A separable force with a repulsive part

(a) An s wave u(r), with u(0) = 0, has the energy ∫u′² − g(∫Au)² + h(∫Bu)², where A = e^(−r/2), B = e^(−3r), g = 8 and h = 12. Enclose its lowest energy E₀.
(b) As in (a), with h = 100.

Bounds are rounded outwards (lower ones down, upper ones up), and the test's values are rounded towards 1. Gaps and percentages come from the rounded numbers as printed.

(a) Dropping both positive terms, E₀ ≥ −g∫A² = −8(1) = −8. To keep the kinetic energy, let [·, ·] be the form of the inverse of κ² − d²/dr², so that [e^(−ar), e^(−br)] = 1/((a + b)(a + κ)(b + κ)). By Cauchy–Schwarz, E₀ ≥ −κ² exactly when g([A, A] − [A, B]²/(1/h + [B, B])) ≤ 1.

Without the repulsion, κ = 5/2 passes, as g[A, A] = 8(1/9) = 8/9 ≤ 1. So E₀ ≥ −25/4.

At κ = 7/3, [A, A] = 36/289, [A, B] = 9/476 and [B, B] = 3/512. The test gives 8(36/289 − (9/476)²/(137/1536)) ≤ 0.965, so E₀ ≥ −49/9.

At κ = 9/4, [A, A] = 16/121, [A, B] = 32/1617 and [B, B] = 8/1323. The test gives 8(16/121 − (32/1617)²/(473/5292)) ≥ 1.022, so E₀ < −81/16.

So −5.45 ≤ E₀ ≤ −5.06, a gap of 7.5% of the binding energy. Numerically (uncertified) E₀ ≈ −5.206. On the same scale the lower bounds −8.00, −6.25 and −5.45 miss it by 54%, 20% and 4.7%, and the upper by 2.8%.

(b) Dropping both positive terms, E₀ ≥ −g∫A² = −8(1) = −8.

Without the repulsion, κ = 5/2 passes, as g[A, A] = 8(1/9) = 8/9 ≤ 1. So E₀ ≥ −25/4.

At κ = 11/5, [A, A] = 100/729, [A, B] = 50/2457 and [B, B] = 25/4056. The test gives 8(100/729 − (50/2457)²/(1639/101400)) ≤ 0.9, so E₀ ≥ −121/25.

At κ = 2, [A, A] = 4/25, [A, B] = 4/175 and [B, B] = 1/150. The test gives 8(4/25 − (4/175)²/(1/60)) ≥ 1.029, so E₀ < −4.

So −4.84 ≤ E₀ ≤ −4.00, a gap of 20% of the binding energy. Numerically (uncertified) E₀ ≈ −4.158. On the same scale the lower bounds −8.00, −6.25 and −4.84 miss it by 92%, 50% and 16%, and the upper by 3.8%.